Eleven spin-polarized electrons in a two-dimensional parabolic dot

N = 11 spin-polarized electrons have H = Σ½(pᵢ² + rᵢ²) + ΣV(rᵢⱼ) on ℝ², in oscillator units, with V = 0.25/r for each of 55 pair distances r. The ratio of the oscillator length to the effective Bohr radius is thus 0.25. E is the ground-state energy.

Bounds are rounded outwards (lower ones down, upper ones up), and the constants in the tangent and Onsager bounds in the safe direction. Gaps come from the printed numbers.

Filling shells gives 1 × 1 + 2 × 2 + 3 × 3 + 4 × 4 + 1 × 5 = 35 for V = 0, of which 34 is internal. Keeping fractions x of the internal kinetic energy and y of the trap leaves 34√(xy).

Tangent: convexity in r² gives 1/r ≥ 3/(2 × 2.7) − r²/(2 × 2.7³). Over 55 pairs that uses 11 × 0.25/2.7³ ≤ 0.13972 of the trap, so E ≥ 1 + 34√0.86028 + 20.625/2.7, at least 40.17.

Pairs: give them 0.02 of the kinetic energy and 0.16 of the trap, as 0.04p²/11 + 0.16r²/22 + 0.25/r each. Its levels are certified to be at least 0.1547 in odd states. So E ≥ 1 + 34√(0.98 × 0.84) + 55 × 0.1547 ≥ 40.35. Giving them everything, as Hall and Post do, yields 29.06.

Onsager: centre a countercharge 11 on the centre of mass, ρ = 0, with surface density ∝ √(3.65² − ρ²). In the plane its potential is at least 8.25π(1 − ρ²/26.645)/3.65, and its self-energy is 36.3π/3.65. Spreading each electron on a sphere of radius 3.65/√33 costs at most √33/3.65. As field energy is positive, ΣV + 0.13325 × ½Σρᵢ² ≥ 0.25 × (46.865 − 17.313) up to rounding, so E ≥ 1 + 34√0.86675 + 7.388, at least 40.04.

From above, average the C(5, 1) determinants of least quanta at internal frequency Ω. By relative quanta q, with 1/r in units of √(πΩ/2):
q | pairs | ⟨1/r⟩ | product
1 | 421/16 | 1/2 | 13.156
3 | 79/4 | 3/8 | 7.406
5 | 129/16 | 5/16 | 2.520
7 | 7/8 | 35/128 | 0.239
The sum is 23.321, so the energy is 1 + 17(Ω + 1/Ω) + 7.307√Ω, and Ω = 0.9 gives E ≤ 42.13.

Relative to the shift 42.13 − 35, the gaps are 27% for the tangent, 25% for pairs and 29% for Onsager, so 40.35 ≤ E ≤ 42.13.

For other N:
N | free | tangent point | tangent bound | radius | Onsager | Ω | upper
5 | 11 | 2.3 | 12.10 | 3.4 | 11.79 | 0.93 | 12.45
10 | 30 | 2.65 | 34.34 | 3.55 | 34.12 | 0.91 | 35.94
12 | 40 | 2.75 | 46.07 | 3.7 | 46.06 | 0.9 | 48.42
22 | 98 | 3.2 | 116.55 | 4.05 | 119.23 | 0.88 | 124.60